Hydrogen in a lens-shaped cavity and an electric field

Hard paraboloids keep an electron to r + z < 4 and r − z < 12, with H = −½∇² − 1/r + 0.05z, in atomic units. Enclose E, the lowest level with L_z = 2, in the 3D continuum.

Bounds are rounded outwards (lower ones down, upper ones up), as are the least and greatest ratios before they are added. Gaps come from the printed numbers.

The cavity runs from z = −6 to 2, so the free atom gives E ≥ −1/18 − 0.3.

With ξ = r + z, η = r − z and ψ = (x + iy)² f(ξ)g(η), r(H − ε)ψ/ψ = α(ξ) + β(η) − 1, where
  αf = −ξf″ − 3f′ + (0.0125ξ² − ½εξ)f,
  βg = −ηg″ − 3g′ + (−0.0125η² − ½εη)g.
For positive f and g that vanish at the wall, min α + min β ≥ 1 proves E ≥ ε, and max α + max β ≤ 1 proves E ≤ ε, since (H − ε)ψ/ψ then has one sign (Barta). Put ξ = 4t in f and η = 12t in g, with derivatives in t from now on. When a quotient's numerator and denominator are expanded in t^j(1 − t)^(n − j), it is a weighted mean of the ratios of their coefficients.

At ε = 0.17:
  αf = −0.25t f″ − 0.75f′ − (0.34t − 0.2t²)f, and a finite α needs f″(1) = −3f′(1),
  f = (1 − t)(14 − 15t + 6t² − t³) = 14 − 29t + 21t² − 7t³ + t⁴,
  α = (21.75 − 25.01t + 13.9t² − 5.04t³ + 1.54t⁴ − 0.2t⁵)/(14 − 15t + 6t² − t³),
  with ratios 21.75/14 ≈ 1.554, 83.74/55 ≈ 1.523, 131.36/86 ≈ 1.527, 104.1/67 ≈ 1.554, 41.87/26 ≈ 1.610, 6.94/4 ≈ 1.735.
  βg = −(1/12)t g″ − 0.25g′ − (1.02t + 1.8t²)g, and a finite β needs g″(1) = −3g′(1),
  g = (1 − t)(3 + 8t + 8t² − t³ − 12t⁴ − 3t⁵ + 5t⁶) = 3 + 5t − 9t³ − 11t⁴ + 9t⁵ + 8t⁶ − 5t⁷,
  β = (−1.25 − 4.31t − 3.56t² + 9.44t³ − 7.63t⁴ − 12.21t⁵ + 24.66t⁶ + 0.3t⁷ − 9t⁸)/(3 + 8t + 8t² − t³ − 12t⁴ − 3t⁵ + 5t⁶),
  with ratios −1.25/3 ≈ −0.417, −14.31/32 ≈ −0.447, −68.73/148 ≈ −0.464, −172.43/383 ≈ −0.450, −252.18/593 ≈ −0.425, −240.38/547 ≈ −0.439, −142.26/286 ≈ −0.497, −31.86/76 ≈ −0.419, −3.56/8 ≈ −0.445.
Since 1.52 − 0.50 > 1, E ≥ 0.17.

At ε = 0.22:
  αf = −0.25t f″ − 0.75f′ − (0.44t − 0.2t²)f,
  f = (1 − t)(7 − 7t + 2t²) = 7 − 14t + 9t² − 2t³,
  α = (10.5 − 10.58t + 4.48t² − 2.28t³ + 0.4t⁴)/(7 − 7t + 2t²),
  with ratios 10.5/7 ≈ 1.500, 31.42/21 ≈ 1.496, 35.74/23 ≈ 1.554, 16.94/11 ≈ 1.540, 2.52/2 ≈ 1.260.
  βg = −(1/12)t g″ − 0.25g′ − (1.32t + 1.8t²)g,
  g = (1 − t)(3 + 10t + 10t² + 2t³ − 16t⁴ − 7t⁵ + 8t⁶) = 3 + 7t − 8t³ − 18t⁴ + 9t⁵ + 15t⁶ − 8t⁷,
  β = (−1.75 − 5.71t − 10.35t² + 13.05t³ − 2.64t⁴ − 24.48t⁵ + 38.04t⁶ + 2.04t⁷ − 14.4t⁸)/(3 + 10t + 10t² + 2t³ − 16t⁴ − 7t⁵ + 8t⁶),
  with ratios −1.75/3 ≈ −0.583, −19.71/34 ≈ −0.580, −99.32/164 ≈ −0.606, −266.96/440 ≈ −0.607, −414.99/704 ≈ −0.589, −409.39/667 ≈ −0.614, −244.9/355 ≈ −0.690, −56.7/95 ≈ −0.597, −6.2/10 ≈ −0.620.
Since 1.56 − 0.57 < 1, E ≤ 0.22.

Polynomials fitted to flatten α and β do better, and are checked exactly. Numerical solutions guide the fits and each ε. The ranges are taken at ε ≈ E, and gaps are relative to the rise 0.249 above the free level. Degree 2 gave no enclosure.
degree | range of α | range of β | lower | upper | relative gap | seconds
3 | 0.096 | 0.77 | 0.06 | 0.32 | 1.0 | 0.2
4 | 0.016 | 0.35 | 0.16 | 0.28 | 0.48 | 0.1
6 | 1.3e-4 | 0.021 | 0.1909 | 0.1961 | 0.021 | 0.09
8 | 1.1e-6 | 0.0018 | 0.19338 | 0.19383 | 0.0018 | 0.1
11 | 1.9e-10 | 7.6e-6 | 0.1936167 | 0.1936186 | 7.6e-6 | 0.2
15 | 2.5e-14 | 2.5e-9 | 0.19361762107 | 0.19361762168 | 2.4e-9 | 0.2
α and β approach the separation constants 1.529 and −0.529 (uncertified).

Varying the coefficient of z:
coefficient of z | lower | upper
−0.05 | 0.447264 | 0.447265
0 | 0.327438 | 0.327439
0.05 | 0.193617 | 0.193618
0.1 | 0.047979 | 0.047980
E is concave in that coefficient, so at 0.05 the chords give −2.92 ≤ ⟨z⟩ ≤ −2.67.